Solvable potentials from below for a well between two plateaus

(a) A particle on the line has H = −d²/dx² + V with V = 8 tanh⁴x + (1/4) tanh²x − 2 tanh x (ħ²/2m = 1). E₀ < E₁ < … are its levels. Bound the first levels from below, each by its own solvable potential, and enclose the spacing E₁ − E₀.
(b) As in (a), with V = 8 tanh⁴x + (1/2) tanh²x − 2 tanh x.
(c) As in (a), with V = 8 tanh⁴x + 4 tanh²x − 2 tanh x.

Bounds are rounded outwards (lower ones down, upper ones up). Percentages and bounds on E₁ − E₀ come from the rounded numbers as printed.

(a) Put t = tanh x ∈ (−1, 1), so that t′ = 1 − t² and V = 8t⁴ + t²/4 − 2t, which tends to 41/4 on the left and 25/4 on the right.

By the min–max principle, V ≥ V₀ + C everywhere puts each level at least C above the matching level of V₀. The best V₀ can differ for each n.

Level n = 0. The Rosen–Morse potential V₀ = 6t² − 2t has levels eₙ = 6 − (2 − n)² − 1/(2 − n)² while 2 − n > 1, and a continuum from 4. Since
  V − V₀ + 31/30 = 8t⁴ − 23t²/4 + 31/30 = 8(t² − 23/64)² + 1/7680 ≥ 0
min–max gives E₀ ≥ 7/4 − 31/30 = 43/60.

Level n = 1. The Rosen–Morse potential V₀ = 204t²/25 − 48t/25 has levels eₙ = 204/25 − (12/5 − n)² − (576/625)/(12/5 − n)² while 12/5 − n > 2√6/5, and a continuum from 156/25. Since
  V − V₀ + 101/50 = 8t⁴ − 791t²/100 − 2t/25 + 101/50 = 8(t² − 1/2)² + (9/100)(t − 4/9)² + 1/450 ≥ 0
min–max gives E₁ ≥ 7019/1225 − 101/50 = 9089/2450.

Upper bounds. The eigenvalues of H on any two-dimensional subspace, its Ritz values, lie above E₀ and E₁ in turn. Take φ = e^(x/2) (sech x)^(3/2) and the orthogonal χ = (t − 1/3)φ. Matrix elements are taken as (g, Hh) = ∫(g′h′ + Vgh). Averaging over the normalized φ², (n + 3)⟨tⁿ⁺¹⟩ = n⟨tⁿ⁻¹⟩ + ⟨tⁿ⟩, so ⟨t⟩ = 1/3, ⟨t²⟩ = 1/3, ⟨t³⟩ = 1/5, ⟨t⁴⟩ = 1/5, ⟨t⁵⟩ = 1/7 and ⟨t⁶⟩ = 1/7. Then
  (φ, Hφ) = ⟨8t⁴ + 5t²/2 − 7t/2 + 1/4⟩ = 8/5 + 5/6 − 7/6 + 1/4 = 91/60
  (φ, Hχ) = ⟨8t⁵ − 8t⁴/3 + 4t³ − 29t²/6 − t/12 + 5/12⟩ = 8/7 − 8/15 + 4/5 − 29/18 − 1/36 + 5/12 = 59/315
  (χ, Hχ) = ⟨8t⁶ − 16t⁵/3 + 133t⁴/18 − 43t³/6 − 65t²/36 + 13t/9 + 25/36⟩ = 8/7 − 16/21 + 133/90 − 43/30 − 65/108 + 13/27 + 25/36 = 1889/1890
  ‖χ‖² = ⟨t² − 2t/3 + 1/9⟩ = 1/3 − 2/9 + 1/9 = 2/9
The Ritz values solve (E − 91/60)(E − 1889/420) = 3481/22050, so E₀ ≤ 421/140 − √((313/210)² + 3481/22050) < 1.47 and E₁ ≤ 421/140 + √((313/210)² + 3481/22050) < 4.55.

So 0.71 ≤ E₀ ≤ 1.47 and 3.70 ≤ E₁ ≤ 4.55, which gives 2.23 ≤ E₁ − E₀ ≤ 3.84. Numerically (not certified) the levels are 1.283 and 4.520, so the lower bounds 0.71 and 3.70 miss by 18% and 25% of the first spacing.

(b) Put t = tanh x ∈ (−1, 1), so that t′ = 1 − t² and V = 8t⁴ + t²/2 − 2t, which tends to 21/2 on the left and 13/2 on the right.

Level n = 0. The Rosen–Morse potential V₀ = 6t² − 2t has levels eₙ = 6 − (2 − n)² − 1/(2 − n)² while 2 − n > 1, and a continuum from 4. Since
  V − V₀ + 19/20 = 8t⁴ − 11t²/2 + 19/20 = 8(t² − 11/32)² + 3/640 ≥ 0
min–max gives E₀ ≥ 7/4 − 19/20 = 4/5.

Level n = 1. The Rosen–Morse potential V₀ = 88t²/9 − 16t/9 has levels eₙ = 88/9 − (8/3 − n)² − (64/81)/(8/3 − n)² while 8/3 − n > 2√2/3, and a continuum from 8. Since
  V − V₀ + 29/10 = 8t⁴ − 167t²/18 − 2t/9 + 29/10 = 8(t² − 7/12)² + (1 − t)(1/6 − t/18) + 1/90 ≥ 0
min–max gives E₁ ≥ 1511/225 − 29/10 = 1717/450.

Upper bounds. Take φ = e^(x/2) (sech x)^(3/2) and the orthogonal χ = (t − 1/3)φ. Averaging over the normalized φ², (n + 3)⟨tⁿ⁺¹⟩ = n⟨tⁿ⁻¹⟩ + ⟨tⁿ⟩, so ⟨t⟩ = 1/3, ⟨t²⟩ = 1/3, ⟨t³⟩ = 1/5, ⟨t⁴⟩ = 1/5, ⟨t⁵⟩ = 1/7 and ⟨t⁶⟩ = 1/7. Then
  (φ, Hφ) = ⟨8t⁴ + 11t²/4 − 7t/2 + 1/4⟩ = 8/5 + 11/12 − 7/6 + 1/4 = 8/5
  (φ, Hχ) = ⟨8t⁵ − 8t⁴/3 + 17t³/4 − 59t²/12 − t/12 + 5/12⟩ = 8/7 − 8/15 + 17/20 − 59/36 − 1/36 + 5/12 = 22/105
  (χ, Hχ) = ⟨8t⁶ − 16t⁵/3 + 275t⁴/36 − 22t³/3 − 16t²/9 + 13t/9 + 25/36⟩ = 8/7 − 16/21 + 55/36 − 22/15 − 16/27 + 13/27 + 25/36 = 323/315
  ‖χ‖² = ⟨t² − 2t/3 + 1/9⟩ = 1/3 − 2/9 + 1/9 = 2/9
The Ritz values solve (E − 8/5)(E − 323/70) = 242/1225, so E₀ ≤ 87/28 − √((211/140)² + 242/1225) < 1.54 and E₁ ≤ 87/28 + √((211/140)² + 242/1225) < 4.68.

So 0.80 ≤ E₀ ≤ 1.54 and 3.81 ≤ E₁ ≤ 4.68, which gives 2.27 ≤ E₁ − E₀ ≤ 3.88. Numerically (not certified) the levels are 1.342 and 4.648, so the lower bounds 0.80 and 3.81 miss by 16% and 25% of the first spacing.

(c) Put t = tanh x ∈ (−1, 1), so that t′ = 1 − t² and V = 8t⁴ + 4t² − 2t, which tends to 14 on the left and 10 on the right.

Level n = 0. The Rosen–Morse potential V₀ = 70t²/9 − 35t/18 has levels eₙ = 70/9 − (7/3 − n)² − (1225/1296)/(7/3 − n)² while 7/3 − n > √35/6, and a continuum from 35/6. Since
  V − V₀ + 37/72 = 8t⁴ − 34t²/9 − t/18 + 37/72 = (t − 1/2)²[8(t + 1/2)² + 1/18] + t²/6 ≥ 0
min–max gives E₀ ≥ 311/144 − 37/72 = 79/48.

Level n = 1. The Rosen–Morse potential V₀ = 12t² − 2t has levels eₙ = 12 − (3 − n)² − 1/(3 − n)² while 3 − n > 1, and a continuum from 10. Since
  V − V₀ + 2 = 8t⁴ − 8t² + 2 = 8(t² − 1/2)² ≥ 0
min–max gives E₁ ≥ 31/4 − 2 = 23/4.

Level n = 2. The Rosen–Morse potential V₀ = 1419t²/100 − 99t/50 has levels eₙ = 1419/100 − (33/10 − n)² − (9801/10000)/(33/10 − n)² while 33/10 − n > 3√11/10, and a continuum from 1221/100. Since
  V − V₀ + 82/25 = 8t⁴ − 1019t²/100 − t/50 + 82/25 = (t − 4/5)²[8(t + 4/5)² + 1/320] + (3/64)(t − 4/25)² ≥ 0
min–max gives E₂ ≥ 201449/16900 − 82/25 = 146017/16900.

Upper bounds. Take φ = e^(x/2) sech²x and the orthogonal χ = (t − 1/4)φ. Averaging over the normalized φ², (n + 4)⟨tⁿ⁺¹⟩ = n⟨tⁿ⁻¹⟩ + ⟨tⁿ⟩, so ⟨t⟩ = 1/4, ⟨t²⟩ = 1/4, ⟨t³⟩ = 1/8, ⟨t⁴⟩ = 1/8, ⟨t⁵⟩ = 5/64 and ⟨t⁶⟩ = 5/64. Then
  (φ, Hφ) = ⟨8t⁴ + 8t² − 4t + 1/4⟩ = 1 + 2 − 1 + 1/4 = 9/4
  (φ, Hχ) = ⟨8t⁵ − 2t⁴ + 10t³ − 13t²/2 − 3t/4 + 7/16⟩ = 5/8 − 1/4 + 5/4 − 13/8 − 3/16 + 7/16 = 1/4
  (χ, Hχ) = ⟨8t⁶ − 4t⁵ + 27t⁴/2 − 10t³ − 3t² + 13t/8 + 49/64⟩ = 5/8 − 5/16 + 27/16 − 5/4 − 3/4 + 13/32 + 49/64 = 75/64
  ‖χ‖² = ⟨t² − t/2 + 1/16⟩ = 1/4 − 1/8 + 1/16 = 3/16
The Ritz values solve (E − 9/4)(E − 25/4) = 1/3, so E₀ ≤ 17/4 − √(2² + 1/3) = 17/4 − √39/3 < 2.17 and E₁ ≤ 17/4 + √(2² + 1/3) = 17/4 + √39/3 < 6.34.

So 1.64 ≤ E₀ ≤ 2.17 and 5.75 ≤ E₁ ≤ 6.34, which gives 3.58 ≤ E₁ − E₀ ≤ 4.70. Numerically (not certified) the levels are 2.051, 6.306 and 9.419, so the lower bounds 1.64, 5.75 and 8.64 miss by 9.7%, 13% and 18% of the first spacing.